Forces and potentials from energy bounds for ¹Σ⁺ and ³Σ⁺ in BeLiH⁶⁺ (line with spacings R and 3R/2, R = 1 bohr)

Two electrons move in the continuum around fixed nuclei: Be, H and Li lie on a line in that order, with spacings R and 3R/2, where R = 1. In atomic units Ĥ = h₁ + h₂ + 1/r₁₂, with h = −∇²/2 − 4/r_Be − 1/r_H − 3/r_Li. Energies omit the nuclear repulsion, 4/1 + 3/1.5 + 12/2.5 = 10.8. The point group is C∞v, of whose rotations about the z axis only multiples of 45° are used to sort the states. In each of the sectors ¹Σ⁺ (totally symmetric) and ³Σ⁺, the levels are E₀ ≤ E₁ ≤ …, with each multiplet counted once. What does an enclosure of E₀ prove about the exact state?

Bounds are rounded outwards (lower ones and ρ down, upper ones up), and the factor 2λ + 2c − s is rounded up. Relative widths come from the printed numbers.

Certified lower bounds on the levels of h include −10.223 (1σ), −6.820 (2σ), −5.109 (3σ) and −3.536 (4σ). Their sums bound the levels of Ĥ, as the repulsion is positive. Bazley's projection, 1/r₁₂ ≥ (Q r₁₂ Q)⁻¹ with Q spanned by the pairs of 31 orbitals, restores part of it:

sector | some low configurations without repulsion | Bazley's E₀ ≥ | Bazley's E₁ ≥
¹Σ⁺ | (1σ)² −20.446, 1σ 2σ −17.043, 1σ 3σ −15.332 | −18.327 | −16.620
³Σ⁺ | 1σ 2σ −17.043, 1σ 3σ −15.332, 1σ 4σ −13.759 | −16.622 | −14.481

A normalized ψ of K correlated Gaussians has λ = ⟨Ĥ⟩ and r = (Ĥ − λ)ψ. Even with half its kinetic energy, h is certified to stay above −22. So with T the electrons' kinetic energy and any s > 0, Ĥ + c ≥ (T + s)/2 for c = 44 + s/2. Given ρ ≤ E₁ and μ ≥ ⟨r|(Ĥ + c)⁻¹|r⟩, the weighted Temple inequality bounds λ − E₀ by ε = μ(ρ + c)/(ρ − λ). Where Bazley's bound on E₀ is closer, ε is the distance to that. The part χ of ψ orthogonal to the exact state lies above ρ and has ⟨χ|Ĥ − E₀|χ⟩ ≤ ε, so ‖χ‖² ≤ b = ε/(ρ − λ) and ⟨χ|T|χ⟩ ≤ τ = 2ε + (2λ + 2c − s)b. By hydrogen's inequality ⟨χ|1/r|χ⟩ ≤ ‖χ‖‖∇χ‖, its 1/r₁₂ is at most √(bτ), and its Σ1/r over both electrons twice that. For an operator A ≥ 0, √⟨A⟩ obeys the triangle inequality, so the exact mean lies between the two values (√⟨ψ|A|ψ⟩ ± √⟨χ|A|χ⟩)², once the larger is divided by 1 − b. Each step is rounded outwards, with μ covering the rounding of λ, and each ± has one more unit in its last digit for the rounding of the root before it.

¹Σ⁺ has ρ = −16.62, s = 10 and c = 49. Some smaller bases give:

K | λ | μ | ε | b | τ | √(T in ψ) ± √τ | exact T
32 | −18.1176 | 0.00118 | 0.0256 | 0.0171 | 0.937 | 3.676 ± 0.969 | [7, 22]
64 | −18.11806 | 0.000104 | 0.00225 | 0.00151 | 0.0827 | 3.676 ± 0.289 | [11.4, 15.8]
128 | −18.118101 | 6.09×10⁻⁶ | 0.000132 | 8.82×10⁻⁵ | 0.00484 | 3.6756 ± 0.0697 | [13.0, 14.1]

At K = 256 (50 s), λ = −18.1181033 and μ = 8.01×10⁻⁷. Rounding up, ε = 0.0000174, b = 0.0000174/1.4981033 = 1.17×10⁻⁵, τ = 2·0.0000174 + 51.77·1.17×10⁻⁵ = 0.000641 and √(bτ) = 8.67×10⁻⁵.

A | mean in ψ | its root ± √(bound in χ) | exact mean | relative width
T | 13.51019 | 3.6756 ± 0.0255 | [13.32, 13.70] | 2.8%
1/r₁₂ | 2.166333 | 1.47185 ± 0.00933 | [2.138, 2.194] | 2.6%
Σ1/r_Be | 7.31048 | 2.7038 ± 0.0133 | [7.23, 7.39] | 2.2%
Σ1/r_H | 2.10135 | 1.4496 ± 0.0133 | [2.062, 2.141] | 3.8%
Σ1/r_Li | 0.81712 | 0.9039 ± 0.0133 | [0.793, 0.842] | 6.0%

³Σ⁺ has ρ = −14.481, s = 10 and c = 49. Some smaller bases give:

K | λ | μ | ε | b | τ | √(T in ψ) ± √τ | exact T
32 | −16.6148 | 0.00233 | 0.0072 | 0.00338 | 0.200 | 3.515 ± 0.449 | [9.4, 15.8]
64 | −16.61581 | 0.000234 | 0.00379 | 0.00178 | 0.106 | 3.515 ± 0.327 | [10.1, 14.8]
128 | −16.615901 | 1.61×10⁻⁵ | 0.000261 | 0.000123 | 0.00726 | 3.5149 ± 0.0854 | [11.7, 13.0]

At K = 256 (46 s), λ = −16.6159070 and μ = 2.23×10⁻⁶. Rounding up, ε = 0.0000361, b = 0.0000361/2.1349070 = 1.70×10⁻⁵, τ = 2·0.0000361 + 54.77·1.70×10⁻⁵ = 0.00101 and √(bτ) = 0.000132.

A | mean in ψ | its root ± √(bound in χ) | exact mean | relative width
T | 12.35456 | 3.5149 ± 0.0319 | [12.13, 12.59] | 3.7%
1/r₁₂ | 0.41811 | 0.6466 ± 0.0116 | [0.403, 0.434] | 7.4%
Σ1/r_Be | 4.39926 | 2.0974 ± 0.0164 | [4.33, 4.47] | 3.2%
Σ1/r_H | 1.73696 | 1.3179 ± 0.0164 | [1.693, 1.781] | 5.1%
Σ1/r_Li | 3.35152 | 1.8307 ± 0.0164 | [3.29, 3.42] | 3.9%

The total energy E is E₀ ∈ [λ − ε, λ] plus the centres' own 10.8. The virial theorem gives the force on a uniform stretch, −R dE/dR = E + ⟨T⟩:

state | E | E + ⟨T⟩ | dE/dR | the frame tends to
¹Σ⁺ | [−7.3182, −7.3181] | [6.0018, 6.3819] | [−6.39, −6.00] | expand
³Σ⁺ | [−5.8160, −5.8159] | [6.3140, 6.7741] | [−6.78, −6.31] | expand

The exact means are ordered as follows.
T: ³Σ⁺ < ¹Σ⁺
1/r₁₂: ³Σ⁺ < ¹Σ⁺
Σ1/r_Be: ³Σ⁺ < ¹Σ⁺
Σ1/r_H: ³Σ⁺ < ¹Σ⁺
Σ1/r_Li: ¹Σ⁺ < ³Σ⁺